Entropy of a five-state model with exclusions on the square lattice

Each site of the infinite square lattice is in one of the states a, b, c, d, e. Nearest neighbours may not form the pairs bb, cc, ce, dd, de or ee, in either order. All allowed configurations have weight 1. Bound κ = lim Z^(1/N), where Z sums these weights on a rectangle of N sites with free boundaries. The entropy per site is ln κ.

Bounds are rounded outwards (lower ones down, upper ones up), and the gaps between them come from the printed numbers.

Let λₙ and μₙ be the growth factors of Z per row on an open strip and on a cylinder, with rows of n sites. Building Z column by column instead uses a matrix S that is symmetric, because the weights are mirror symmetric. Rayleigh's principle for S, with half of a strip as trial vector, gives κ^(n−m) ≥ λₙ/λₘ for odd m < n, and tr Sⁿ gives κⁿ ≤ μₙ for even n (Calkin–Wilf).

Each growth factor is the top eigenvalue of a transfer matrix T. Rows equivalent under spatial symmetry or exchanging c with d form one class. Entry (i, j) sums the weights of all rows of class j that can follow one of class i. Rows that are forbidden, or that nothing can follow, are left out.

Strip of 1, on a, b, c, e: T = [1 1 2 1; 1 0 2 1; 1 1 1 0; 1 1 0 0] has the characteristic factor x⁴ − 2x³ − 6x² + 1, so λ₁ ≈ 3.6314.
Strip of 2, on aa, ab, ac, ae, bc, be, cd: T = [1 2 4 2 4 2 2; 1 1 4 2 2 1 2; 1 2 3 1 3 1 1; 1 2 2 1 2 1 0; 1 1 3 1 2 1 1; 1 1 2 1 2 1 0; 1 2 2 0 2 0 1] maps (54, 42, 40, 31, 33, 27, 28) to (602, 467, 443, 342, 368, 300, 312), so 342/31 ≤ λ₂ ≤ 368/33. Numerically, λ₂ ≈ 11.110. Closing it changes nothing, so μ₂ = λ₂.
Cylinder of 3, on aaa, aab, aac, aae, abc, abe, acd, bcd: T = [1 3 6 3 12 6 6 6; 1 2 6 3 8 4 6 4; 1 3 5 2 10 4 4 4; 1 3 4 2 8 4 2 2; 1 2 5 2 7 3 4 3; 1 2 4 2 6 3 2 2; 1 3 4 1 8 2 3 3; 1 2 4 1 6 2 3 2] maps (51, 41, 40, 32, 33, 27, 31, 26) to (1410, 1131, 1104, 884, 911, 750, 855, 722), so 855/31 ≤ μ₃ ≤ 750/27. Numerically, μ₃ ≈ 27.633.

Each eigenvalue lies between a Rayleigh quotient and the largest ratio (Tv)ᵢ/vᵢ of a positive vector (Collatz–Wielandt), and what follows uses those enclosures unrounded, or the exact values. The table takes the best m, and gives the least gap so far in ln κ over the entropy, Δ ≈ 1.13 per site. The time at n = 5 includes finding μ₅.
n | m | κ ≥ | κ ≤ | gap/Δ | time
2 | 1 | 3.0595 | 3.3333 | 7.6% | <0.01 s
3 | 1 | 3.0779 | – | 7.1% | <0.01 s
4 | 3 | 3.0938 | 3.1159 | 0.63% | 0.02 s
5 | 3 | 3.0939 | – | 0.63% | 0.09 s
6 | 5 | 3.0940 | 3.0983 | 0.12% | 0.8 s
7 | 5 | 3.0940 | – | 0.12% | 0.8 s
8 | 7 | 3.0940 | 3.0951 | 0.031% | 18 s

Parity matters here: λ₃/λ₂ = 3.0966 exceeds κ and μ₃^(1/3) = 3.023 is below κ. The trial vector may also weight the states a, b, c, d, e along each side of the strip: (9, 8, 7, 7, 6) lifts √(λ₃/λ₁) from 3.0779 to 3.0921, and (20, 19, 17, 17, 16) lifts √(λ₅/λ₃) from 3.093954 to 3.094017.

Altogether 3.094017 ≤ κ ≤ 3.0951, so 1.12947 ≤ ln κ ≤ 1.12983. With activities exp(∓0.05) for state a, μ₈ gives κ ≤ 3.0294 and κ ≤ 3.1639. By convexity, with κ ≥ 3.094017, its share ρ of the sites obeys 0.422 ≤ ρ ≤ 0.447.